One electron in Si₃H₃⁴⁴⁺, with neighbouring nuclei 0.5 bohr apart

Nuclei of charges 14, 1, 14, 1, 14 and 1 are fixed in order round a regular hexagon of side 0.5 bohr. In atomic units and in the continuum, an electron has h = −∇²/2 − Σ Zₖ/rₖ. Bound its lowest level E.

Final and intermediate bounds are rounded outwards (lower ones down, upper ones up), with their coefficients rounded in the safe direction and distances between nuclei down. Gaps come from the printed bounds.

1. The united atom. With kinetic shares 14/45, 1/45, 14/45, 1/45, 14/45, 1/45, h is an average of atoms of charge 45, so E ≥ −45²/2 = −1012.5.

2. A ball around each nucleus. For any vector field F, −∇² ≥ div F − F². Take F outward, of size Z(1 − x²) with x = r/a, in disjoint balls of radius a, and zero outside. In a ball that leaves the potential −W, with W ≤ Z²(1 − x²)²/2 + 2Zx/a + Σ Zₖ/(dₖ − ax), summed over the other nuclei at distances dₖ. That sum is convex, so it lies below its chord. The resulting quartic is convex for x ≥ 0.6, and below that x² − x⁴/2 ≥ 0.82x². Outside the balls the attraction is harmonic, so it peaks on a surface, where it's below W. Hence E ≥ −max W.
Nuclei 1, 3 and 5, a = 0.35: the chord runs from 2/0.5 + 28/0.866 + 1 ≤ 37.34 to 2/0.15 + 28/0.516 + 1/0.65 ≤ 69.14, so
W ≤ 135.34 + 111.8x − 196x² + 98x⁴ ≤ max(135.34 + 111.8²/(4·160.72), 149.14) ≤ 154.8.
Nuclei 2, 4 and 6, a = 0.15: the chord runs from 28/0.5 + 2/0.866 + 14 ≤ 72.31 to 28/0.35 + 2/0.716 + 14/0.85 ≤ 99.27, so
W ≤ 72.81 + 40.30x − x² + x⁴/2 ≤ max(72.81 + 0.6·40.30 − 0.36·0.82, 112.61) ≤ 112.7.
So E ≥ −154.8.

3. A trial state. Put e^(−s) at nucleus 1, with s = 14r. Its kinetic energy is (1/2)·14², and its potential is 14·v(s), with v = 1/s − (1/s + 1)e^(−2s).
Charge 14 at the centre: v = 1.
Charge 2 at distance 0.5: s = 7 and v ≥ 0.14285.
Charge 28 at distance 0.5√3: s ≤ 12.125 and v ≥ 0.082474.
Charge 1 at distance 1: s = 14 and v ≥ 0.071428.
So E ≤ (1/2)·14² − 14·(14 + 2·0.14285 + 28·0.082474 + 0.071428) ≤ −135.3.

Result: −154.8 ≤ E ≤ −135.3. Relative to the trial state's total binding, 135.3, the gaps are 648% (united atom) and 14.4% (balls). The nuclei repel by 84/0.5 + 591/(0.5√3) + 42 ≥ 892.4, so the total is at least 737.6, above the −98 of separated nuclei.

Second case. Nuclei of charges 14, 1, 14, 1, 14 and 1 are fixed in order round a regular hexagon of side 0.8 bohr.

1. The united atom. As in the last case.

2. A ball around each nucleus.
Nuclei 1, 3 and 5, a = 0.56: the chord runs from 2/0.8 + 28/1.385 + 1/1.6 ≤ 23.35 to 2/0.24 + 28/0.825 + 1/1.04 ≤ 43.24, so
W ≤ 121.35 + 69.89x − 196x² + 98x⁴ ≤ max(121.35 + 69.89²/(4·160.72), 93.24) ≤ 129.0.
Nuclei 2, 4 and 6, a = 0.24: the chord runs from 28/0.8 + 2/1.385 + 14/1.6 ≤ 45.20 to 28/0.56 + 2/1.145 + 14/1.36 ≤ 62.05, so
W ≤ 45.7 + 25.19x − x² + x⁴/2 ≤ max(45.7 + 0.6·25.19 − 0.36·0.82, 70.39) ≤ 70.4.
So E ≥ −129.

3. A trial state. Put e^(−s) at nucleus 1, with s = 14r. Its kinetic energy is (1/2)·14², and its potential is 14·v(s), with v = 1/s − (1/s + 1)e^(−2s).
Charge 14 at the centre: v = 1.
Charge 2 at distance 0.8: s = 11.2 and v ≥ 0.089285.
Charge 28 at distance 0.8√3: s ≤ 19.399 and v ≥ 0.051549.
Charge 1 at distance 1.6: s = 22.4 and v ≥ 0.044642.
So E ≤ (1/2)·14² − 14·(14 + 2·0.089285 + 28·0.051549 + 0.044642) ≤ −121.3.

Result: −129 ≤ E ≤ −121.3. Relative to the trial state's total binding, 121.3, the gaps are 735% (united atom) and 6.3% (balls). The nuclei repel by 84/0.8 + 591/(0.8√3) + 42/1.6 ≥ 557.7, so the total is at least 428.7, above the −98 of separated nuclei.

Third case. Nuclei of charges 14, 1, 14, 1, 14 and 1 are fixed in order round a regular hexagon of side 3 bohr.

1. The united atom. As in the last case.

2. A ball around each nucleus.
Nuclei 1, 3 and 5, a = 1.95: the chord runs from 2/3 + 28/5.196 + 1/6 ≤ 6.223 to 2/1.05 + 28/3.246 + 1/4.05 ≤ 10.78, so
W ≤ 104.223 + 18.92x − 196x² + 98x⁴ ≤ max(104.223 + 18.92²/(4·160.72), 25.143) ≤ 104.8.
Nuclei 2, 4 and 6, a = 1.05: the chord runs from 28/3 + 2/5.196 + 14/6 ≤ 12.06 to 28/1.95 + 2/4.146 + 14/4.95 ≤ 17.67, so
W ≤ 12.56 + 7.515x − x² + x⁴/2 ≤ max(12.56 + 0.6·7.515 − 0.36·0.82, 19.575) ≤ 19.6.
So E ≥ −104.8.

3. A trial state. Put e^(−s) at nucleus 1, with s = 14r. Its kinetic energy is (1/2)·14², and its potential is 14·v(s), with v = 1/s − (1/s + 1)e^(−2s).
Charge 14 at the centre: v = 1.
Charge 2 at distance 3: s = 42 and v ≥ 0.023809.
Charge 28 at distance 3√3: s ≤ 72.747 and v ≥ 0.013746.
Charge 1 at distance 6: s = 84 and v ≥ 0.011904.
So E ≤ (1/2)·14² − 14·(14 + 2·0.023809 + 28·0.013746 + 0.011904) ≤ −104.2.

Result: −104.8 ≤ E ≤ −104.2. Relative to the trial state's total binding, 104.2, the gaps are 872% (united atom) and 0.58% (balls). The nuclei repel by 84/3 + 591/(3√3) + 42/6 ≥ 148.7, so the total is at least 43.9, above the −98 of separated nuclei.